Weighted clusters for the spin-1 Heisenberg model on a four-coordinated tetragonal net, J = (1, 0.5, 0.8)

Spins 1 sit on an infinite four-coordinated tetragonal net. Its 3D cell has eight sites (A1 to A8), and A4(1,0,0) is A4 shifted by (1,0,0) cells. Each cell's 16 bonds form three symmetry classes:
class 1, J₁ = 1: A1–A3, A2–A4, A5–A8, A6–A7 (making dimers)
class 2, J₂ = 0.5: A1–A6, A2–A8, A3–A7, A4–A5 (making dimers)
class 3, J₃ = 0.8: A1–A2, A1–A4(1,0,0), A2–A3(0,−1,0), A3–A4(1,1,0), A5–A6(0,−1,−1), A5–A7(0,0,−1), A6–A8(1,1,1), A7–A8(1,0,1) (making squares)
H = Σ J Sᵢ·Sⱼ counts each bond once, with ħ = 1. Bound the ground-state energy per site, e.

Bounds are rounded outwards (lower ones down, upper ones up). Gaps and percentages come from the printed numbers.

Let c₁, c₂, c₃ be the means of ⟨S·S⟩ over each class. Then e = 0.5 c₁ + 0.25 c₂ + 0.8 c₃. Adding angular momenta shows c₁ + 2c₃ ≥ −4 on a three-arm star (A1, A2, A3, A4(1,0,0)), c₁ + c₂ + c₃ ≥ −4 on a three-arm star (A1, A2, A3, A6) and c₁ + c₂ + 2c₃ ≥ −5 on a four-arm star (A1, A2, A3, A6, A4(1,0,0)). Multiplying by 0.25, 0.2 and 0.05 and summing gives e ≥ −2.0500.

Any state bounds e from above. These repeat a unit along the given cell vectors, perhaps with commuting or disjoint gates on top, so that interval arithmetic can evaluate them on the infinite lattice.
optimized unit | repeated by | e ≤
16 unentangled spins | (1,1,0) (1,−1,0) (0,0,1) | −1.55 + 10⁻⁶
16 spins with 32 commuting gates exp(−iθSᶻSᶻ), one a bond, in local axes | (1,1,0) (1,−1,0) (0,0,1) | −1.7683
two 8-site clusters | (1,1,0) (1,−1,0) (0,0,1) | −1.7094
two 8-site clusters joined by four 3-site and one 2-site gate | (1,1,0) (1,−1,0) (0,0,1) | −1.7668

For Anderson's cluster bound, spread one cell's total couplings, 4 for c₁, 2 for c₂ and 6.4 for c₃, over the matching terms in a cluster, to make an operator W. Averaged over its symmetry copies, ⟨W⟩ = 8e in the ground state, so e ≥ λ/8 for its lowest eigenvalue λ. The weights can be tuned, and other terms added with weights that cancel over equivalent places, since neither changes that average. These are five of 34 clusters tried with tuned weights, each the best trade-off of bound and simplicity in its size range, except IV, picked as a weaker contrast:
I, A1 with its four neighbours and one further site: A1, A3, A6, A7, A2, A4(1,0,0)
II, A1 with its four neighbours and two further sites: A1, A3, A6, A2, A4(1,0,0), A3(0,−1,0), A1(0,−1,0)
III, a square with four of its eight neighbours: A1, A3, A7, A6, A5(0,0,1), A8(1,0,1), A2, A4(1,0,0)
IV, an octagon: A1, A2, A4, A1(−1,0,0), A6(−1,0,0), A8(0,1,1), A5(0,1,1), A6
V, A1 with its four neighbours and five further sites: A1, A3, A6, A7, A2, A4(1,0,0), A3(0,−1,0), A1(0,−1,0), A4, A2(1,0,0)

The table has certified lower bounds on e, with the number of free weights in brackets. The gap is from a row's best bound to the best trial state's energy, relative to that energy's magnitude, 1.7683.
cluster | sites | bonds by class | equal weights | tuned weights | added pair terms | added four-site terms | gap | seconds
I | 6 | 2+2+2 | −2.0623 | −1.9556 (2) | −1.9551 (6) | none free | 11% | 0.1
II | 7 | 2+1+4 | −1.9761 | −1.9498 (2) | −1.9222 (10) | −1.9222 (20) | 8.7% | 0.3
III | 8 | 2+2+4 | −1.9406 | none free | −1.9147 (2) | none free | 8.3% | 0.3
IV | 8 | 2+2+4 | −2.2040 | none free | none free | none free | 25% | <0.1
V | 10 | 5+2+4 | −2.0014 | −1.9364 (5) | −1.9201 (30) | not run | 8.6% | 48
On III, tuned weights close none of the gap from −1.9406, added pair terms 15% and added four-site terms none. The 7 sites of II beat the 8 of IV by 0.2818.

Number the sites of III from 1 to 8. Each row's terms share its weight evenly.
for | terms | weight
c₁ | 1–2, 3–4 | 4
c₂ | 1–4, 2–3 | 2
c₃ | 1–7, 1–8, 3–5, 3–6 | 6.4
For total Sᶻ = 2, 3, 4, 5, 6, W's lowest levels are −15.5244, −15.5244, −15.5244, −10.0578, −3.7049, and no other sector goes below the least of them. Interval Cholesky factorization proves W ≥ −15.5245, so e ≥ −1.9406.

That optimum still tells apart operators that the lattice makes equivalent. Added terms equalize the set below, the best of up to four tried, using one of the two further free weights.
added terms | mean beforehand | weight
S·S on 1–3 | 0.766 | −1.46
S·S on 2–4 | 0.959 | 1.46
The three earlier weights are now 4, 2, 6.4. With this rounding, W ≥ −15.3261, so e ≥ −1.9158, a gain of 0.0248. The table's −1.9147 comes from a separate certificate, with both free weights tuned to seven decimals.

The best lower bound is the table's entry for III with added pair terms, whose certificate isn't printed. So −1.9147 ≤ e ≤ −1.7683, which is 0.2183 to 0.3647 below the unentangled state's −1.55. Quantum Monte Carlo on 1152 sites at temperature 1/20 gives an uncertified −1.8070 ± 0.0003, 74% of the way from the lower bound to the upper.
uncertified mean | optimum of cluster III | best trial state | difference × coefficient in e
c₁ | −1.3501 | −1.2201 | 0.0650
c₂ | −1.0016 | −1.0162 | −0.0037
c₃ | −1.2365 | −1.1303 | 0.0850
The last column adds up to 0.1463, which differs from cluster III's gap of 0.1464 owing to rounding.

Reusing cluster III, without added terms, at other values of J₂ gives these bounds, beside its uncertified means:
J₂ | e ≥ | c₁ | c₂ | c₃
−0.1 | −1.7812 | −1.41 | 0.87 | −1.29
0.1 | −1.7693 | −1.41 | −0.68 | −1.29
0.3 | −1.8468 | −1.38 | −0.86 | −1.29
0.7 | −2.0472 | −1.30 | −1.12 | −1.25
0.9 | −2.1640 | −1.27 | −1.21 | −1.23
1.3 | −2.4208 | −1.20 | −1.35 | −1.18
Used as a trial state at another J₂, the original ground state has energy e + (0.5 c₂)(J₂ − 0.5), which can't be below that row's bound. Since e ≤ −1.7683, J₂ = 1.3 gives c₂ ≥ (−2.4208 + 1.7683)/0.4 ≥ −1.632 and J₂ = 0.1 gives c₂ ≤ (−1.7693 + 1.7683)/(−0.2) ≤ 0.005.